Consistent marginals for the spin-½ XY two-leg ladder

Each cell n ∈ ℤ has spins aₙ and bₙ of length ½ (ħ = 1), and

H = Σₙ [aˣₙaˣₙ₊₁ + bˣₙbˣₙ₊₁ + 0.5 (aʸₙaʸₙ₊₁ + bʸₙbʸₙ₊₁) + 0.25 aˣₙbˣₙ + 0.125 aʸₙbʸₙ].

Bound the ground-state energy per cell, e, by requiring a cluster's density matrix to look translation invariant.

Gaps and percentages come from the printed, rounded numbers, unless stated otherwise.

On the consecutive sites b₁, a₂, b₂, a₃, b₃, a₄ (written b₁…a₄), sharing each term equally among its copies gives

K = (1/2) (aˣ₂aˣ₃ + aˣ₃aˣ₄ + bˣ₁bˣ₂ + bˣ₂bˣ₃) + (1/4) (aʸ₂aʸ₃ + aʸ₃aʸ₄ + bʸ₁bʸ₂ + bʸ₂bʸ₃) + (1/8) (aˣ₂bˣ₂ + aˣ₃bˣ₃) + (1/16) (aʸ₂bʸ₂ + aʸ₃bʸ₃),

whose translates add up to H. The sectors of K begin at −0.607 for even parity of the number of steps down from all spins up and −0.61033 for odd. So e ≥ −0.6104 (bounds are verified and rounded outwards). Averaged over translations, the true state has the same reduced density matrix (marginal) on b₁…a₃ and b₂…a₄, and minimizing ⟨K⟩ under that condition raises the bound to −0.5961. To see what matters, each row below requires one more operator to have the same mean on all its copies in the cluster. Each was picked for its gain and simplicity, from up to 13 tried at that step. Any last rows that gained almost nothing are left out.

operator | copies' means in the previous optimal density matrix | e ≥ | part of the full gain so far | lost if only this row is dropped (from unrounded values)
bˣₙaˣₙ₊₁ | 0.215, 0.188, 0.215 | −0.5991 | 79% | 78%
bʸₙaʸₙ₊₁ | 0.039, 0.019, 0.039 | −0.5982 | 85% | 9%
bᶻₙaᶻₙ₊₁bˣₙ₊₁aˣₙ₊₂ | 0.001, −0.001 | −0.5979 | 87% | 3%
aᶻₙaᶻₙ₊₁ | −0.064, −0.068 | −0.5978 | 88% | 2%
aˣₙaˣₙ₊₁ | −0.233, −0.230 | −0.5976 | 90% | 2%

The multipliers of these conditions add terms that cancel between translates. Rounded, they give the certificate

K′ = 0.34 aˣ₂aˣ₃ + 0.66 aˣ₃aˣ₄ + 0.5 bˣ₁bˣ₂ + 0.5 bˣ₂bˣ₃ + 0.25 aʸ₂aʸ₃ + 0.25 aʸ₃aʸ₄ + 0.25 bʸ₁bʸ₂ + 0.25 bʸ₂bʸ₃ + 0.125 aˣ₂bˣ₂ + 0.125 aˣ₃bˣ₃ + 0.0625 aʸ₂bʸ₂ + 0.0625 aʸ₃bʸ₃ + 0.26 bˣ₁aˣ₂ − 0.68 bˣ₂aˣ₃ + 0.42 bˣ₃aˣ₄ + 0.1 bʸ₁aʸ₂ − 0.12 bʸ₂aʸ₃ + 0.02 bʸ₃aʸ₄ + 0.26 bᶻ₁aᶻ₂bˣ₂aˣ₃ − 0.26 bᶻ₂aᶻ₃bˣ₃aˣ₄ + 0.06 aᶻ₂aᶻ₃ − 0.06 aᶻ₃aᶻ₄.

The sectors of K′ begin at −0.597689 for even parity and −0.598301 for odd. So e ≥ −0.59831. The last row's −0.5976 uses the multipliers before rounding, and the full −0.5961 uses all the conditions, in separate certificates.

Matrix-product states of bond dimension χ give e ≤ −0.575 (χ = 2), −0.5882 (χ = 4) and −0.5883 (χ = 8 to 32). The best product state found has −0.5625, so the correlation energy is about 0.0258. The table's three lower bounds impose no condition, equal means for the terms of H, and equal marginals. The gap from the third to −0.5883 is given relative to the correlation energy.

best cluster tried of each length | states | no condition | terms of H | marginals | gap | time
a₁…b₂ | 16 | −0.759 | −0.759 | −0.759 | 662% | 0.02 s
a₁…a₃ | 32 | −0.668 | −0.668 | −0.668 | 309% | 0.02 s
b₁…a₄ | 64 | −0.6104 | −0.610 | −0.5961 | 30% | 0.04 s
a₁…a₄ | 128 | −0.607 | −0.5960 | −0.5944 | 24% | 0.2 s
a₁…b₄ | 256 | −0.610 | −0.5944 | −0.5944 | 24% | 1 s

Hence −0.5944 ≤ e ≤ −0.5883. The lower bound comes from the marginals on a₁…b₄, by a separate certificate that is not printed. On a₁…b₄, operators outside H add nothing to the digits of −0.5944.

uncertified mean (a selection) | optimum on 6 spins | on 8 | trial state
aˣₙaˣₙ₊₁ | −0.233 | −0.234 | −0.239
bˣₙbˣₙ₊₁ | −0.233 | −0.234 | −0.239
aʸₙaʸₙ₊₁ | −0.076 | −0.074 | −0.051
bʸₙbʸₙ₊₁ | −0.076 | −0.074 | −0.051
aˣₙbˣₙ | −0.208 | −0.204 | −0.229
aʸₙbʸₙ | −0.021 | −0.013 | −0.010
bˣₙaˣₙ₊₁ | 0.208 | 0.204 | 0.229
bʸₙaʸₙ₊₁ | 0.017 | 0.008 | 0.005

The optimum has entropy 1.13 bits on b₁…a₄ but 1.53 on b₁…a₃, a drop that no translation-invariant state can have. On a₁…b₄ the drop is 1.4 bits.